Lattice gas on the square-hexagon-dodecagon lattice, with V₁, V₁′, V₂ and V₃

The infinite square-hexagon-dodecagon lattice has sites (1,−4), (3,−4), (4,−3), (4,−1), (−4,1), (3,1), (4,2), (−4,3), (1,3), (−3,4), (−1,4), (2,4), repeated with periods (5,5) and (−5,10), with metric R² = x² + xy + y². Each site has an occupation n = 0 or 1, and H = Σ V nᵢnⱼ, counting each pair once, with couplings labelled by symmetry class.

class | R² | example | pairs per site
1 | 3 | (3,1) to (4,2) | 1/2
1′ | 3 | (4,−1) to (3,1) | 1/2
2 | 4 | (3,1) to (1,3) | 1/2
3 | 7 | (4,2) to (1,3) | 1/2

Bound the least energy per site E₀ at each density θ from 0 to 1/2, for (V₁, V₁′, V₂, V₃) = (−20, 21, 9, 7) and (10, −9, −8, 2).

With spatial averages θ = ⟨n⟩ and P = ⟨nᵢnⱼ⟩, the energy per site is E = (1/2)V₁P₁ + (1/2)V₁′P₁′ + (1/2)V₂P₂ + (1/2)V₃P₃. An inequality that holds in every state of a small cluster can be averaged over all the cluster's symmetry images. That makes it a linear constraint on these moments in any configuration, periodic or not. Below, a, b, c, … are the values on a cluster's sites, in order, and brackets give the classes of their pairs. Coexisting domains of two structures attain the chord between their points (θ, E). Kanamori's method proves a chord to be E₀ by writing E minus the chord as a sum of nonnegative terms.

For (−20, 21, 9, 7), E = −10P₁ + (21/2)P₁′ + (9/2)P₂ + (7/2)P₃. A search of periodic cells suggests these structures, with moments (θ, P₁, P₁′, P₂, P₃):
I: the empty lattice; (0, 0, 0, 0, 0); E = 0
II: particles only at (3,−29), (4,−28), (1,−24), (2,−21), (4,−18), (2,−6), (4,−3), (−24,1), (6,1), (11,1), (21,1), (1,3), (−18,4), (−13,4), (−3,4), (2,4), (−24,8), (−23,9), (1,11), (1,18), with periods (5,5), (−35,40) (60-site cell); (1/3, 1/3, 0, 0, 0); E = −10/3
III: particles only at (3,1), (8,1), (4,2), (−1,4), (1,8), with periods (5,5), (−5,10) (12-site cell); (5/12, 1/3, 0, 0, 0); E = −10/3
IV: particles only where x − y ≡ 2, 7, 10 mod 15 (12-site cell); (1/2, 1/2, 1/6, 0, 0); E = −13/4

On the pair a (3,1), b (4,2) [in class 1], L₁ = ⟨b(1−a)⟩ = θ − P₁ ≥ 0.
Chord I–II is exact, as E + 10θ = 10L₁ + (21/2)P₁′ + (9/2)P₂ + (7/2)P₃ ≥ 0.
On the regular hexagon a (3,1), b (4,2), c (6,1), d (7,−1), e (6,−2), f (4,−1) [ab, cd, ef in class 1; bc, de, fa in 1′], one of a = b, b ≠ c, c = d, d ≠ e, e = f, f ≠ a must fail. Their failure rates obey 3(2θ − 2P₁) + 3(1 − 2θ + 2P₁′) ≥ 1, or L₂ = 1 − 3P₁ + 3P₁′ ≥ 0.
Chord II–III is exact, as E + 10/3 = (10/3)L₂ + (1/2)P₁′ + (9/2)P₂ + (7/2)P₃ ≥ 0.
On the rectangle a (3,1), b (4,2), c (1,3), d (2,4) [ab, cd in 1; ac, bd in 2; ad, bc in 3], the integer N = a+b+c+d has ⟨N⟩ = 4θ and ⟨N²⟩ = 4θ + 4P₁ + 4P₂ + 4P₃, so (N−1)(N−2) ≥ 0 gives L₃ = 1 − 4θ + 2P₁ + 2P₂ + 2P₃ ≥ 0.
Chord III–IV is exact, as E − (θ − 15/4) = (7/2)L₂ + (1/4)L₃ + 4P₂ + 3P₃ ≥ 0.

So at chemical potential μ the ground state has θ = 1/3 for −10 < μ < 0 and θ = 5/12 for 0 < μ < 1. A linear program at fixed θ also bounds E₀, starting from the range that the one-site moment leaves each term alone (Fréchet's inequalities). The table gives its bound at the θ of II, III and IV as larger clusters are admitted, and the worst gap there, relative to the 43/8 by which IV beats a random arrangement with the same θ, which has E = 17/8.

θ | 1/3 | 5/12 | 1/2 | gap
each term alone (Fréchet) | −10/3 | −25/6 | −5 | 33%
plus L on ≤ 4 sites | −10/3 | −25/6 | −5 | 33%
plus L on ≤ 6 sites | −10/3 | −10/3 | −13/4 | 0

For (10, −9, −8, 2), E = 5P₁ − (9/2)P₁′ − 4P₂ + P₃. The candidates are:
I: θ = 0, E = 0
V: particles only at (1,−4), (3,−4), (−1,−3), (4,−3), (−3,−1), (4,−1), (−4,1), (3,1), (−4,3), (1,3), (−3,4), (−1,4), with periods (15,0), (0,15) (36-site cell); (1/3, 0, 1/3, 1/3, 0); E = −17/6
VI: particles only at (3,1), (1,3), (−3,4), (−1,4), (1,6), (1,8), with periods (5,5), (−5,10) (12-site cell); (1/2, 0, 1/3, 1/2, 0); E = −7/2

On (4,−1), (3,1) [in class 1′], L₄ = ⟨a(1−b)⟩ = θ − P₁′ ≥ 0.
On (3,1), (1,3) [in class 2], L₅ = ⟨b(1−a)⟩ = θ − P₂ ≥ 0.
Chord I–V is exact, as E + (17/2)θ = (9/2)L₄ + 4L₅ + 5P₁ + P₃ ≥ 0.
On the regular hexagon a (3,1), b (4,−1), c (6,−2), d (7,−1), e (6,1), f (4,2) [bc, de, fa in 1; ab, cd, ef in 1′], one of a = b, b ≠ c, c = d, d ≠ e, e = f, f ≠ a must fail. Their failure rates obey 3(2θ − 2P₁′) + 3(1 − 2θ + 2P₁) ≥ 1, or L₆ = 1 + 3P₁ − 3P₁′ ≥ 0.
Chord V–VI is exact, as E − (−4θ − 3/2) = 4L₅ + (3/2)L₆ + (1/2)P₁ + P₃ ≥ 0.
So θ = 1/3 for −17/2 < μ < −4. At θ = 1/2 the linear program's bound, with Fréchet's inequalities always kept, drops from −7/2 to −17/4 without L₆. No other single L matters there.

The searches whose results were kept took 0.02 s, with candidate clusters and inequalities already listed.